The occupation of 7e in PF₃ from energy bounds alone

PF₃ has three equal bonds from P, spaced evenly about the z axis at the polar angle ∠FPz, one of them in the yz plane. It has P–F = 1.60 Å and ∠FPz = 60°. Ĥ is the Coulomb Hamiltonian of 20 electrons (22 more are frozen) in 12 orbitals: 6a₁² 4e⁴ 7a₁² 5e⁴ 6e⁴ 1a₂² 8a₁² of Hartree–Fock (RHF) in cc-pVDZ, and the lowest 2 of the 3 virtual combinations closest to the STO-3G space. Its rounded integrals define a finite-basis problem, not the continuum one. Energies are in mEh, with totals counted from E(RHF) = −639.140 Eh. The Fock levels are 6a₁ −918 (66% on F), 4e −777 (84% on F), 7a₁ −755 (84% on F), 5e −710 (100% on F), 6e −666 (100% on F), 1a₂ −657 (100% on F), 8a₁ −474 (69% on P) and 7e 290 (77% on P). Percentages are uncertified weights of orbitals on sets of like atoms and, below, of vectors in excitations i → a of the RHF determinant (only the largest are listed).

ψ is the lowest of 876 ¹A′ states (in Cs), and A is the occupation of 7e, the number of electrons in that shell. Operators are projected on these states. Enclose ⟨A⟩ in ψ from the concavity of the lowest energy of Ĥ + λA, using a sharp floor under the second level and these trial states, found anew at each λ in fixed orbitals: Ritz vectors in the Hartree–Fock determinant's Krylov spaces. Bounds are rounded outwards. Widths are taken from the printed bounds; other table entries, intermediate steps and diagnostics use unrounded values.

As exceptions, the worked example's bounds on ⟨A⟩, its δ, each λ* and ratios quoted in the text come from the printed numbers. The Ritz bound U is rounded up, and Temple's L down.

The RHF value is 0. A's spectrum lies between A₋ = 0 and A₊ = 4. With ψ as a trial state, the lowest ¹A′ level of Ĥ + λA obeys E₀(λ) ≤ E₀(0) + λ⟨A⟩. So ⟨A⟩ is enclosed by a Ritz bound U ≥ E₀(0) and Temple's L = E − σ²/(β − E) ≤ E₀(±λ), where E and σ are a trial state's mean energy and spread. β is the second level (at λ = 0, 95% 8a₁ → 7e) rounded down, and is proved by an untimed Cholesky factorization after lifting the lowest state. λ is in mEh.

Krylov 4 (4 functions) has U = −23.64. At λ = 200, L = −18.558 − 16.499²/(651 + 18.558) ≈ −18.97, so ⟨A⟩ ≥ (−18.97 + 23.64)/200 ≈ 0.023. At λ = −100, L = −27.496 − 31.377²/(344 + 27.496) ≈ −30.15, so ⟨A⟩ ≤ (−23.64 + 30.15)/100 ≈ 0.066.
λ | E | σ | β | L | ⟨A⟩
−500 | −89.22 | 169 | −163 | none | –
−200 | −32.99 | 42.1 | 240 | −39.50 | ≤ 0.080
−100 | −27.50 | 31.4 | 344 | −30.15 | ≤ 0.066
−50 | −25.41 | 27.6 | 395 | −27.23 | ≤ 0.072
−20 | −24.32 | 25.7 | 426 | −25.79 | ≤ 0.108
0 | −23.64 | 24.5 | 446 | −24.93 | –
50 | −22.11 | 22.0 | 498 | −23.05 | ≥ 0.011
100 | −20.78 | 19.8 | 549 | −21.47 | ≥ 0.021
200 | −18.56 | 16.5 | 651 | −18.97 | ≥ 0.023
500 | −14.11 | 10.6 | 954 | −14.23 | ≥ 0.018
1000 | −10.14 | 6.42 | 1458 | −10.17 | ≥ 0.013

Summed over excited states, the uncertified curvature −E₀″(0) is χ = 2×0.0740²/787 (86% 4e → 7e) + 2×0.115²/941 (78% 8a₁² → 7e²) + 2×0.0662²/1088 (68% 1a₂ 8a₁ → 7e²) + 2×0.0871²/1336 (37% 6a₁ 8a₁ → 7e²) + … ≈ 0.000106. If the uncertainty δ = U − L(0) = 1.29 and χ stayed constant, ±λ would give a width of 2δ/λ + χλ, which is least, 0.033, at λ* = √(2.58/0.000106) ≈ 160. Of the actual 0.043, rounding aside, about 57% comes from the errors of L, 35% from curvature and the rest from the error of U. Upper bounds E cannot replace L: doing so at λ = ±10 would claim [0.03236, 0.03333], and miss the true 0.03414.

For each trial space, trying round λ in a range set by λ*, the excitation gap and A's spread, and with the width in units of 0.0341, the distance from RHF's 0 to the uncertified true 0.0341:
trial | dimension | ms each | δ | λ* | best λ tried | lower | upper | width
RHF | 1 | <0.1 | 83 | 1300 | 2000, −200 | A₋ | 0.78 | 23
Krylov 2 | 2 | 0.9 | 11 | 460 | 500, −200 | 0.01 | 0.19 | 5.3
Krylov 4 | 4 | 2 | 1.3 | 160 | 200, −100 | 0.023 | 0.066 | 1.3
Krylov 6 | 6 | 2 | 0.041 | 28 | ±20 | 0.0312 | 0.0376 | 0.19
Krylov 8 | 8 | 3 | 0.0027 | 7.1 | 10, −5 | 0.0333 | 0.0350 | 0.050

From Krylov 4 to Krylov 8, δ shrinks 480-fold and the width 25-fold. The largest changes of occupation from RHF are 6a₁ −0.003, 4e −0.007, 5e −0.003, 8a₁ −0.017 and 7e +0.034 (uncertified).

Varying ∠FPz, with new orbitals but λ kept near its best value above, Krylov 8 gives:
∠FPz | RHF value | β − U | δ | λ | lower | upper
55° | 0 | 465 | 0.0034 | ±10 | 0.0351 | 0.0370
60° | 0 | 470 | 0.0027 | 10, −5 | 0.0333 | 0.0350
65° | 0 | 470 | 0.0023 | ±5 | 0.0322 | 0.0338